A ladder of bounds on the lowest ¹Σ⁺, ³Σ⁺ and ³Π levels of BeH₄⁶⁺ (line, R = 1.5 bohr)

Two electrons move in the continuum around fixed nuclei: Be, H(1), H(2), H(3) and H(4) lie on a line in that order, with spacing R, where R = 1.5. In atomic units Ĥ = h₁ + h₂ + 1/r₁₂, with h = −∇²/2 − 4/r_Be − 1/r_H(1) − 1/r_H(2) − 1/r_H(3) − 1/r_H(4). Energies omit the nuclear repulsion, 3·1/1.5 + 4/1.5 + 2·1/3 + 4/3 + 1/4.5 + 4/4.5 + 4/6 ≈ 8.444. The point group is C∞v, of whose rotations about the z axis only multiples of 45° are used to sort the states. In each of the sectors ¹Σ⁺ (totally symmetric), ³Σ⁺ and ³Π (transforming like x), the levels are E₀ ≤ E₁ ≤ …, with each multiplet counted once. Enclose E₀.

Bounds are rounded outwards (lower ones and ρ down, upper ones up). Percentage gaps come from the printed numbers.

The simplest bound unites the centres. With the hydrogen-like g_A = −∇²/2 − 8/r_A, h = (1/2)g_Be + (1/8)g_H(1) + (1/8)g_H(2) + (1/8)g_H(3) + (1/8)g_H(4), so dropping the repulsion and filling each g's shells gives at least −64 for singlets (1s²) and −40 for triplets (1s 2s). The states of h below −1.35 are counted by the eigenvalues above 1 of its Birman–Schwinger kernel. Expanding that in 1925 Sturmians, with a bound on the rest, shows that eigenvalue number 30 is at most 0.996, so there are only 29: 11×σ + 6×π + 2×δ + φ. Gaussian orbitals |i⟩ approximate those, and 7×σ + δ + 2×π more allow for correlation. Bounds on their residuals prove h ≥ Σ eᵢ|i⟩⟨i| − 1.35(1 − P), where P projects on all 42. These are the main ones used below, with their radius about the centre of charge, their mean inverse distance from each kind of centre (which shows where they sit) and their e:

orbital | √⟨r²⟩ | ⟨1/r_Be⟩ | ⟨1/r_H(1)⟩ | ⟨1/r_H(2)⟩ | ⟨1/r_H(3)⟩ | ⟨1/r_H(4)⟩ | e
1σ | 1.91 | 4.01 | 0.67 | 0.33 | 0.22 | 0.17 | −9.428
2σ | 1.24 | 0.86 | 1.40 | 0.61 | 0.32 | 0.21 | −4.139
1π | 2.09 | 1.02 | 0.64 | 0.35 | 0.23 | 0.17 | −3.336
3σ | 1.90 | 0.45 | 0.61 | 1.14 | 0.76 | 0.37 | −3.279
4σ | 2.8 | 1.05 | 0.46 | 0.28 | 0.20 | 0.15 | −3.057
5σ | 2.8 | 0.42 | 0.53 | 0.61 | 0.93 | 0.63 | −2.719
2π | 2.1 | 0.49 | 0.60 | 0.55 | 0.36 | 0.24 | −2.392
3π | 2.9 | 0.37 | 0.43 | 0.46 | 0.47 | 0.33 | −1.923
4π | 3.4 | 0.49 | 0.38 | 0.28 | 0.22 | 0.17 | −1.814

¹Σ⁺ has 18·19/2 (σ⊗σ) + 8·9/2 (π⊗π) + 3·4/2 (δ⊗δ) + 1·2/2 (φ⊗φ) = 214 configurations. ³Σ⁺ has 18·17/2 (σ⊗σ) + 8·7/2 (π⊗π) + 3·2/2 (δ⊗δ) = 184 configurations. ³Π has 18·8 (σ⊗π) + 8·3 (π⊗δ) + 3·1 (δ⊗φ) = 171 configurations. Without repulsion a configuration has its bare energy, the sum of its e. A state with an electron outside P is only known to lie above −9.428 − 1.35 = −10.778, a ceiling on every bound from these orbitals. Bazley's projection restores part of the repulsion: by Cauchy–Schwarz, 1/r₁₂ is at least the operator that is (Q r₁₂ Q)⁻¹ on a set Q of configurations and 0 elsewhere, so that replacement lowers every level.

Alone in Q, a configuration is lifted by 1/⟨r₁₂⟩, which is less than its true ⟨1/r₁₂⟩, while the others stay at their bare energies. The lowest few are:

sector | configuration | bare | ⟨r₁₂⟩ | bare + 1/⟨r₁₂⟩ | ⟨1/r₁₂⟩
¹Σ⁺ | (1σ)² | −9.428 − 9.428 = −18.856 | 0.5457 | −17.02 | 2.51
¹Σ⁺ | 1σ 2σ | −9.428 − 4.139 = −13.567 | 1.553 | −12.92 | 0.856
¹Σ⁺ | 1σ 3σ | −9.428 − 3.279 = −12.707 | 3.132 | −12.39 | 0.452
¹Σ⁺ | 1σ 4σ | −9.428 − 3.057 = −12.485 | 1.391 | −11.77 | 1.01
³Σ⁺ | 1σ 2σ | −9.428 − 4.139 = −13.567 | 1.590 | −12.94 | 0.750
³Σ⁺ | 1σ 3σ | −9.428 − 3.279 = −12.707 | 3.145 | −12.39 | 0.414
³Σ⁺ | 1σ 4σ | −9.428 − 3.057 = −12.485 | 1.431 | −11.79 | 0.837
³Σ⁺ | 1σ 5σ | −9.428 − 2.719 = −12.147 | 3.870 | −11.89 | 0.379
³Π | 1σ 1π | −9.428 − 3.336 = −12.764 | 1.313 | −12.00 | 0.923
³Π | 1σ 2π | −9.428 − 2.392 = −11.820 | 2.611 | −11.44 | 0.476
³Π | 1σ 3π | −9.428 − 1.923 = −11.351 | 3.616 | −11.07 | 0.369
³Π | 1σ 4π | −9.428 − 1.814 = −11.242 | 2.769 | −10.88 | 0.462

With Q made of all configurations of the lowest orbitals (29 s in all), each sector's first two levels are bounded as follows:

orbitals | size of Q in ¹Σ⁺ | E₀ ≥ | E₁ ≥ | size of Q in ³Σ⁺ | E₀ ≥ | E₁ ≥ | size of Q in ³Π | E₀ ≥ | E₁ ≥
1 | 1 | −17.024 | −13.567 | 0 | −13.567 | −12.707 | 0 | −12.764 | −11.820
2 | 3 | −17.007 | −12.912 | 1 | −12.939 | −12.707 | 0 | −12.764 | −11.820
4 | 4 | −17.003 | −12.910 | 1 | −12.939 | −12.707 | 2 | −12.002 | −11.820
5 | 7 | −16.999 | −12.896 | 3 | −12.926 | −12.485 | 3 | −12.002 | −11.820
7 | 16 | −16.961 | −12.888 | 10 | −12.918 | −12.338 | 5 | −11.998 | −11.820
11 | 31 | −16.953 | −12.881 | 22 | −12.911 | −12.334 | 14 | −11.991 | −11.413
18 | 47 | −16.950 | −12.880 | 34 | −12.911 | −12.333 | 36 | −11.974 | −11.406
29 | 91 | −16.937 | −12.875 | 71 | −12.907 | −12.330 | 80 | −11.969 | −11.401
36 | 140 | −16.907 | −12.863 | 115 | −12.900 | −12.326 | 122 | −11.958 | −11.400
42 | 214 | −16.705 | −12.843 | 184 | −12.887 | −12.319 | 171 | −11.930 | −11.387

For a normalized ψ of K symmetrized correlated Gaussians, λ = ⟨Ĥ⟩ is an upper bound and r = (Ĥ − λ)ψ is the residual. If λ < ρ ≤ E₁, then (Ĥ − E₀)(Ĥ − ρ) ≥ 0, which gives Temple's E₀ ≥ λ − ‖r‖²/(ρ − λ). Even with half its kinetic energy, h is certified to stay above −21. So with T the electrons' kinetic energy and any s > 0, Ĥ + c ≥ (T + s)/2 for c = 42 + s/2. Dividing the product by Ĥ + c discounts the residual's short wavelengths, and gives the weighted bound E₀ ≥ λ − μ(ρ + c)/(ρ − λ) for a certified μ ≥ 2⟨r|(T + s)⁻¹|r⟩. Both norms are rounded up far enough to cover the rounding of λ.

¹Σ⁺ has ρ = −12.843, s = 10 and c = 47:

K | λ | ‖r‖² | μ | Temple's bound | weighted bound | seconds
2 | −16.105 | 119 | 0.711 | −52.6 | −23.551 | 0.03
4 | −16.366 | 75.0 | 0.177 | −37.7 | −18.083 | 0.06
8 | −16.434 | 39.6 | 0.0246 | −27.5 | −16.668 | 0.1
16 | −16.4442 | 17.5 | 0.00311 | −21.31 | −16.4737 | 0.3
32 | −16.44552 | 5.81 | 0.000300 | −18.06 | −16.44837 | 0.8
64 | −16.445636 | 1.99 | 2.13×10⁻⁵ | −16.999 | −16.445838 | 2.9
128 | −16.4456434 | 1.23 | 1.76×10⁻⁶ | −16.788 | −16.4456601 | 11

In the last row ρ − λ = 3.6026434, so the weighted bound subtracts 1.76×10⁻⁶·34.157/3.6026434 ≤ 0.0000167.

³Σ⁺ has ρ = −12.319, s = 10 and c = 47:

K | λ | ‖r‖² | μ | Temple's bound | weighted bound | seconds
4 | −12.684 | 52.9 | 0.183 | −157.7 | −30.073 | 0.1
8 | −12.774 | 38.7 | 0.0866 | −97.9 | −19.375 | 0.2
16 | −12.822 | 24.1 | 0.0281 | −60.8 | −14.760 | 0.5
32 | −12.837 | 14.3 | 0.00693 | −40.5 | −13.301 | 1.1
64 | −12.8400 | 5.32 | 0.000916 | −23.1 | −12.9010 | 3.2
128 | −12.84038 | 2.26 | 7.79×10⁻⁵ | −17.18 | −12.84557 | 8.3
256 | −12.840409 | 1.05 | 1.13×10⁻⁵ | −14.86 | −12.841161 | 29

In the last row ρ − λ = 0.521409, so the weighted bound subtracts 1.13×10⁻⁵·34.681/0.521409 ≤ 0.000752.

³Π has ρ = −11.387, s = 10 and c = 47 (its Gaussians also reach ³Φ, which Bazley's bound puts above −10.778):

K | λ | ‖r‖² | μ | Temple's bound | weighted bound | seconds
4 | −11.776 | 52.1 | 0.156 | −145.8 | −26.058 | 0.08
8 | −11.851 | 30.0 | 0.0324 | −76.6 | −14.338 | 0.2
16 | −11.873 | 17.4 | 0.00985 | −47.7 | −12.595 | 0.5
32 | −11.8783 | 7.45 | 0.00137 | −27.1 | −11.9777 | 1.4
64 | −11.8789 | 4.02 | 0.000269 | −20.06 | −11.8984 | 4.5
128 | −11.87904 | 1.76 | 4.84×10⁻⁵ | −15.46 | −11.88255 | 15
256 | −11.87906 | 1.27 | 1.70×10⁻⁵ | −14.47 | −11.88030 | 53

In the last row ρ − λ = 0.49206, so the weighted bound subtracts 1.70×10⁻⁵·35.613/0.49206 ≤ 0.00124.

Here are the lower bounds together. In brackets is each one's gap to the best upper bound, relative to the ionization energy (the ion's ground energy, from a separate trial function, less this level's upper bound: −9.393 + 16.445 = 7.052 for ¹Σ⁺, −9.393 + 12.840 = 3.447 for ³Σ⁺, −9.393 + 11.879 = 2.486 for ³Π).

method | ¹Σ⁺ | ³Σ⁺ | ³Π
united centres | −64 (674%) | −40 (788%) | −40 (1131%)
bare | −18.856 (34%) | −13.567 (21%) | −12.764 (36%)
Bazley, one configuration | −17.024 (8.2%) | −12.939 (2.9%) | −12.003 (5.0%)
Bazley, 42 orbitals | −16.705 (3.7%) | −12.887 (1.4%) | −11.930 (2.0%)
Temple | −16.788 (4.9%) | −14.86 (59%) | −14.47 (104%)
weighted | −16.4456601 (0.00024%) | −12.841161 (0.022%) | −11.88030 (0.050%)
E₀ ∈ | [−16.4456601, −16.4456434] | [−12.841161, −12.840409] | [−11.88030, −11.87906]

³Σ⁺ − ¹Σ⁺ is in [3.6044824, 3.6052511], and the first row whose bound on ³Σ⁺ proves that order is "bare". ³Π − ¹Σ⁺ is in [4.5653434, 4.5666001], and the first row whose bound on ³Π proves that order is "bare". Adding at least 8.444 for the centres puts ¹Σ⁺ above −8.002, at least 5.595 above separated ground-state Be²⁺ + H⁺ + H⁺ + H⁺ + H⁺ (at most −(4 − 5/16)² ≤ −13.597, by a screened 1s² trial function). Adding at least 8.444 for the centres puts ³Σ⁺ above −4.398, at least 4.102 above separated ground-state Be³⁺ + H + H⁺ + H⁺ + H⁺ (−8 − 1/2 = −8.5). The lowest triplet is ³Σ⁺, as the same methods give ³Π ≥ −11.88030, ³Δ ≥ −10.991 and at least −10.778 in every other sector. The last trial functions have these means, which are not bounds (Σ runs over the electrons, and equivalent centres are averaged):

state | kinetic energy | r₁₂ | 1/r₁₂ | Σ1/r_Be | Σ1/r_H(1) | Σ1/r_H(2) | Σ1/r_H(3) | Σ1/r_H(4)
¹Σ⁺ | 13.616 | 0.621 | 2.185 | 7.361 | 1.352 | 0.671 | 0.446 | 0.334
³Σ⁺ | 9.292 | 1.95 | 0.614 | 4.664 | 1.984 | 1.099 | 0.602 | 0.404
³Π | 9.328 | 1.62 | 0.753 | 4.781 | 1.306 | 0.712 | 0.470 | 0.348